Bounds on ground-state correlations in the Hubbard model on the square lattice at n = 4/5

Spin-½ electrons move on an infinite two-dimensional lattice. The bond vectors, in the lattice basis, are (1,0), (0,1). Each site has four bonds.

  H = −Σ_bonds t T_ij + Σ_sites U d_i,

with T_ij = Σ_σ (c†_iσ c_jσ + h.c.), n_i = n_i↑ + n_i↓ and d_i = n_i↑ n_i↓. Here t = 1 and U = 4. There are n = 4/5 electrons per site, and e is the ground-state energy per site. What can be proved about ⟨d(00)⟩ and ⟨S(00)·S(01)⟩, with S_i the spin at i, and about other local means, in any ground state averaged over the translations and point symmetries of H? Sites are named by position, so 10 is the site at (1,0).

Bounds and proved ranges are rounded outwards (lower ends down, upper ends up), and a tiny safety margin can shift even round values. Percentages and ratios come from the printed numbers.

Averaging also over spin rotations changes none of the means bounded here. The state's expectation values (moments) have the given density, and obey four more kinds of constraint. Minimizing and maximizing a mean over all symmetric moments that do so is a semidefinite program, whose dual certifies the range.

Positivity: ⟨O†O⟩ ≥ 0 for every O on one bond, and for all linear combinations of the following. Operators are taken from windows: those of radius 0 to 2, counted in bonds, around the sites 00 01 10 hold 3, 10 and 21 sites. The largest supplies c_i; b_i. That of radius 1 supplies S_i; {n_i, n_i²}; c_i c_i; c†_i c_j; c_i c_j; ñ_i c_j; S_i c_j; c†_i c_j c_j; S_i S_j. Here a pair i, j is a bond; ñ_i = n_i − 1; b_iσ = (2n_i,−σ − 1)c_iσ. Adjoints and all spin components are included. Positivity is also imposed for all O on the sites 00 01 10 11. These involve 734 moments and give e ≥ −1.250.

Energy: a ground state lies below every trial state. Uncorrelated sites, filled at random so as to minimize just the on-site terms, have energy 0. A Hartree–Fock state in a doubled cell (local spins up to 0.14, hardly any net spin) gives e ≤ −0.948. Separate strips holding 7/8 of the bonds, in matrix-product states of bond dimension 120, give e ≤ −0.972. So the moments' energy is held below −0.972.

Stationarity: ⟨[H, O]⟩ = 0 for every number-conserving O. A search among O of low degree gave seven independent equations with no new moments, raising the bound to −1.245. An example follows. We write P_ij = c†_i↑ c†_i↓ c_j↓ c_j↑ + h.c., X_ij = Σ_σ (c†_iσ c_jσ + h.c.) n_i,−σ, Y_ij = Σ_σ (c†_iσ c_jσ + h.c.)(n_i,−σ − n_j,−σ)², S_ij = ½ c†_i σ c_j + h.c. (σ being the Pauli matrices) and R_kij = c†_k↑ c†_k↓ (c_i↓ c_j↑ + c_j↓ c_i↑) + h.c.
O = Σ_σ n_i,−σ c†_iσ c_jσ − h.c., with i = 20, j = 10, gives after merging equivalent terms
  4⟨d(10)⟩ − ⟨n(10) n(20)⟩ + 4⟨S(10)·S(20)⟩ + 2⟨P(10,20)⟩ + 2⟨Y(10,20)⟩ + 2⟨X(10,21)⟩ + ⟨X(00,20)⟩ − ⟨n(20) T(10,21)⟩ + 4⟨S(20)·S(10,21)⟩ + 2⟨R(20,10,21)⟩ − 0.5⟨n(20) T(10,30)⟩ + 2⟨S(20)·S(10,30)⟩ + ⟨R(20,10,30)⟩ = 0.
Without stationarity, the moments found at the lowest and highest ⟨d(00)⟩ make it −1.37 and 1.12.

Stability: the state is a ground state of H − μN for some chemical potential μ, so ⟨O†[H − μN, O]⟩ ≥ 0. This is imposed for linear combinations of one-site operators from the window of radius 1. Since μ is unknown, they have to conserve N. For Hermitian O it is the sum rule ⟨[O, [H, O]]⟩ ≥ 0:
  O = d(00) gives 4⟨X(00,01)⟩ ≥ 0;
  O = n(00) gives 4⟨T(00,01)⟩ ≥ 0.

The table has the proved ranges as constraints are added, and then as some are weakened again.
constraints | ⟨d(00)⟩ | ⟨S(00)·S(01)⟩ | seconds
single bonds and energy | 0.000 to 0.338 | −0.585 to 0.116 | <0.1
positivity and energy | 0.006 to 0.175 | −0.242 to 0.062 | 8
+ stationarity | 0.025 to 0.153 | −0.226 to 0.062 | 7
+ stability | 0.025 to 0.153 | −0.226 to 0.062 | 7
all four, with the mean-field ceiling −0.948 | 0.022 to 0.157 | −0.228 to 0.069 | 9
no energy ceiling | 0.000 to 0.401 | −0.270 to 0.201 | 7
no energy ceiling and no stability | 0.000 to 0.401 | −0.270 to 0.201 | 5
For ⟨d(00)⟩, stationarity narrows the range by 24%. With no ceiling it is 3.1 times as wide. For ⟨S(00)·S(01)⟩, stationarity narrows the range by 5.3%. With no ceiling it is 1.6 times as wide.

With all constraints, the proved ranges are these, beside uncertified values.
mean | bonds apart | proved range | best trial state | mean field
⟨d(00)⟩ | 0 | 0.025 to 0.153 | 0.073 | 0.141
⟨T(00,01)⟩ | 1 | 0.536 to 0.812 | 0.633 | 0.756
⟨T(00,11)⟩ | 2 | −0.197 to 0.438 | 0.144 | 0.226
⟨T(00,20)⟩ | 2 | −0.459 to 0.548 | −0.003 | −0.057
⟨S(00)·S(01)⟩ | 1 | −0.226 to 0.062 | −0.094 | −0.073
⟨S(00)·S(11)⟩ | 2 | −0.400 to 0.147 | 0.007 | 0.014
⟨S(00)·S(20)⟩ | 2 | −0.446 to 0.250 | 0.009 | 0.019
⟨n(00) n(01)⟩ | 1 | 0.428 to 0.743 | 0.594 | 0.569
⟨n(00) n(20)⟩ | 2 | 0.387 to 0.898 | 0.635 | 0.639
⟨n(00) n(11)⟩ | 2 | 0.419 to 0.863 | 0.633 | 0.634
⟨P(00,01)⟩ | 1 | −0.064 to 0.150 | 0.035 | 0.071

The sign of the spin correlation is left open for ⟨S(00)·S(01)⟩, ⟨S(00)·S(11)⟩ and ⟨S(00)·S(20)⟩. The ranges exclude none of the mean-field values. The energy itself is known to 28% of the 0.972 gained over the uncorrelated sites: −1.245 ≤ e ≤ −0.972.